Is Seidl's plan optimal for two electrons with a softened Coulomb repulsion?

On a continuous line, the unit cells from x = 0 to 12 have constant densities ρ = A 0.1, B 0.2, C 0.25, D 0.2, E 0.15, F 0.1, G 0.05, H 0.1, J 0.2, K 0.25, L 0.25, M 0.15. Pairs at distance d repel with w = 1/√(d² + 25). V is the least mean repulsion of any plan, a joint distribution of the 2 positions with density ρ.

Bounds on V are rounded outwards (lower ones down, upper ones up), and percentages come from the printed numbers. Numbers after “at least” are rounded down, and those after “within” up, as is the constant κ.

With ∫xρ = 12.4 and ∫x²ρ ≈ 102.87, the mean d² of a pair is at most 2(102.87 − 153.76/2) ≈ 52.0, which would need a fixed centre of mass. As w is falling and convex in d², V ≥ 0.113.

The running totals of ρ are 0.1, 0.3, 0.55, 0.75, 0.9, 1, 1.05, 1.15, 1.35, 1.6, 1.85, 2. Seidl's plan puts particles where they reach t and t + 1, for t uniform in (0, 1), moving linearly through
t | positions | repulsion, at the unrounded positions
0 | 0, 6 | 0.128
0.05 | 0.5, 7 | 0.122
0.1 | 1, 7.5 | 0.122
0.15 | 1.25, 8 | 0.119
0.3 | 2, 8.75 | 0.119
0.35 | 2.2, 9 | 0.118
0.55 | 3, 9.8 | 0.118
0.6 | 3.25, 10 | 0.119
0.75 | 4, 10.6 | 0.121
0.85 | 4.67, 11 | 0.124
0.9 | 5, 11.33 | 0.124
1 | 6, 12 | 0.128
Integrating over t gives V ≤ 0.12081090. The plan would be optimal if w were convex in d, but w is concave below d ≈ 3.54. The tangent at d = 6.37 stays under w down to 0, and using it on that stretch makes w convex and gives V ≥ 0.12080538. The two differ because neighbours come within 6.00.

A plan on cell centres becomes a continuous one, with the same distances, when all particles slide together across their cells. This one gives V ≤ 0.120964:
probability | cells | d | repulsion, rounded
0.05 | AG | 6 | 0.128037
0.05 | AH | 7 | 0.116248
0.05 | BH | 6 | 0.128037
0.15 | BJ | 7 | 0.116248
0.05 | CJ | 6 | 0.128037
0.2 | CK | 7 | 0.116248
0.05 | DK | 6 | 0.128037
0.15 | DL | 7 | 0.116248
0.1 | EL | 6 | 0.128037
0.05 | EM | 7 | 0.116248
0.1 | FM | 6 | 0.128037

For a lower bound, take any plan and round each coordinate up or down at random, independently and without bias, to a mesh of spacing h. That adds a variance of h²/6 on average, so if w″ ≤ κ the repulsion rises by at most κh²/6 for each pair. Here w″ peaks at d² = 37.5, and κ = 0.00162 suffices. Whatever the plan, each cell's weight goes equally to its ends, giving node occupations m. So for any potential u on the nodes, the rounded plan costs at least the mesh bound, Σmu + min(repulsion − Σu), minimized over all their configurations. For h = 1, with an optimal u rounded:
x = 0, 1, 2, 3, 4, 5, 6, 7, 8, 9, 10, 11, 12: m = 0.05, 0.15, 0.225, 0.225, 0.175, 0.125, 0.075, 0.075, 0.15, 0.225, 0.25, 0.2, 0.075; u = 0, 0.011789, 0.023578, 0.035368, 0.047157, 0.058946, 0.070735, 0.058946, 0.047157, 0.035368, 0.023578, 0.011789, 0
Rounded down, Σmu is 0.0636616 and the minimum is 0.0573008, with particles at 3 and 9.

Finer meshes, with upper bounds from sliding plans across cells of side h (the best of which stands for V in gap/V), give
h | nodes | mesh bound | κh²/6, rounded up | V ≥ | V ≤ | gap/V | time
1 | 13 | 0.120962 | 0.000270 | 0.120692 | 0.120964 | 0.23% | 0.01 s
1/2 | 25 | 0.120848 | 0.000068 | 0.120780 | 0.120854 | 0.061% | <0.01 s
1/4 | 49 | 0.1208172 | 0.0000169 | 0.1208003 | 0.1208173 | 0.014% | 0.01 s
1/8 | 97 | 0.1208126 | 0.0000043 | 0.1208083 | 0.1208128 | 0.0037% | 0.03 s
1/16 | 193 | 0.12081131 | 0.00000106 | 0.12081025 | 0.12081135 | 0.00091% | 0.05 s
1/32 | 385 | 0.12081101 | 0.00000027 | 0.12081074 | 0.12081103 | 0.00024% | 0.1 s

The best of these bounds are 0.12081074 ≤ V ≤ 0.12081090, so Seidl's plan is within 0.00014%, but not proved optimal. Changing the range in w = 1/√(d² + s), and taking the better of the mesh h = 1/16 and the bounds from Seidl's plan:
s | V ≥ | V ≤ | Seidl's plan | which is
2.25 | 0.1478 | 0.1479 | 0.1479 | optimal, as the tangent at d = 1.91 leaves w unchanged at all its distances
9 | 0.1380 | 0.1381 | 0.1381 | optimal, as the tangent at d = 3.82 leaves w unchanged at all its distances
64 | 0.095987 | 0.095989 | 0.096427 | too high by at least 0.45%
225 | 0.060488 | 0.060489 | 0.061019 | too high by at least 0.87%